Be³⁺ in a spherical cavity with a harmonic potential: Temple and Lehmann bounds

In atomic units, H = −½∇² − 4/r + 8r² acts in the 3D continuum region r < 1, with ψ = 0 at r = 1. Enclose E, the lowest level with ℓ = 1. Levels are counted within that sector.

Bounds, including intermediate ones, are rounded outwards (lower ones down, upper ones up). Gaps and percentages come from the printed numbers.

If E < ρ ≤ E₂, the second level, then (H − E)(H − ρ) ≥ 0. That gives Temple's E ≥ ⟨H⟩ − variance/(ρ − ⟨H⟩) whenever ⟨H⟩ < ρ. The term 8r² is at least 0. Removing the wall at r = 1 lowers every level, to the Coulomb level n = 1 + 2 = 3, so E₂ ≥ −4²/(2·3²) ≥ −0.8889. A share 0.26 of the kinetic energy holds −4/r above its level n = 2, −2/0.26. The other 0.74 sees the empty cavity, whose second level exceeds 29.83, so E₂ ≥ 0.74·29.83 − 2/0.26 ≥ 14.38. The tangent 4/r ≤ (5/8)/r² + 32/5 turns the empty cavity's Bessel order 3/2 into 1. That function's second positive zero exceeds 7.015, so E₂ ≥ 7.015²/2 − 32/5 ≥ 18.20. Rounding down, take ρ = 18.

Put r = x and write the radial function as r f(x). On 0 < x < 1,
  Hf = [−x f″ − 4f′ − (8 − 16x³)f]/(2x).
The measure is x⁴ dx, and f needs f(1) = 0. The first three basis functions are
  f₁ = 1 − x,  Hf₁ = −2/x + 4 + 8x² − 8x³
  f₂ = x − x²,  Hf₂ = −2/x + 1 + 4x + 8x³ − 8x⁴
  f₃ = x² − x³,  Hf₃ = −5 + 5x + 4x² + 8x⁴ − 8x⁵
i, j | ⟨fᵢ, fⱼ⟩ | ⟨fᵢ, Hfⱼ⟩ | ⟨Hfᵢ, Hfⱼ⟩
1, 1 | 1/105 | 41/630 | 3616/3465
1, 2 | 1/168 | 16/315 | 8053/6930
2, 2 | 1/252 | 31/693 | 20854/15015
1, 3 | 1/252 | 277/6930 | 107249/90090
2, 3 | 1/360 | 1051/27720 | 9596/6435
3, 3 | 1/495 | 6113/180180 | 75302/45045

Alone, f₁ has ⟨H⟩ = 41/6 ≈ 6.83 and variance 62.88. Subtracting 62.88/11.17 ≈ 5.63 gives E ≥ 1.20.
The 2×2 secular equation 165ε² − 5560ε + 23136 = 0 has roots 4.8630 and 28.835 (rounded up), so E ≤ 4.8630. Lehmann's vector, which maximizes the Temple bound, is near
  f = 4f₁ − 3f₂ = 4 − 7x + 3x²,
  Hf = −2/x + 13 − 12x + 32x² − 56x³ + 24x⁴,
with ⟨H⟩ = 164/33 ≈ 4.9697 and variance 4.215. Subtracting 4.215/13.03 ≈ 0.3235 gives E ≥ 4.646.
The 3×3 secular equation ε³ − 95.0944ε² + 1985.41ε − 7426.99 ≈ 0 has roots 4.7803, 23.124 and 67.191 (rounded up), so E ≤ 4.7803. Lehmann's vector is near
  f = 6f₁ − 8f₂ + 3f₃ = 6 − 14x + 11x² − 3x³,
  Hf = 4/x + 1 − 17x + 60x² − 112x³ + 88x⁴ − 24x⁵,
with ⟨H⟩ = 45761/9568 ≈ 4.78271 and variance 0.1725. Subtracting 0.1725/13.22 ≈ 0.01305 gives E ≥ 4.7696.

More polynomials close the gap, which is given relative to Δ = E₂ − E ≈ 18.2:
functions | Ritz upper | Temple with Ritz's vector | Lehmann lower | gap/Δ | seconds
1 | 6.9 | 1.2 | 1.2 | 0.31 | 0.001
2 | 4.87 | 4.20 | 4.66 | 0.012 | 0.002
3 | 4.781 | 4.767 | 4.769 | 6.6e-4 | 0.004
4 | 4.7790 | 4.7719 | 4.7756 | 1.9e-4 | 0.005
6 | 4.778611 | 4.778578 | 4.778594 | 9.3e-7 | 0.007
8 | 4.778610296 | 4.778610267 | 4.778610282 | 7.7e-10 | 0.01

The lower bound that each floor gives, with three functions (the last is min Hψ/ψ for a polynomial with one node):
floor | ρ | Lehmann
free atom | −0.8889 | no bound
shared kinetic energy | 14.38 | 4.7655
inverse-square tangent | 18.2 | 4.7700
local energy | 22.9 | 4.7752
At ρ = 18, raising the lower bound from 4.769 to 4.778610282 closes 80% of the 3-function gap.

Local-energy bounds on the lowest level at four values of ℓ:
ℓ | lower | upper
0 | −6.673 | −6.672
1 | 4.778 | 4.779
2 | 13.164 | 13.165
3 | 21.999 | 22.001
So E lies above the lowest level of ℓ = 0, and below every level of ℓ = 2 and 3.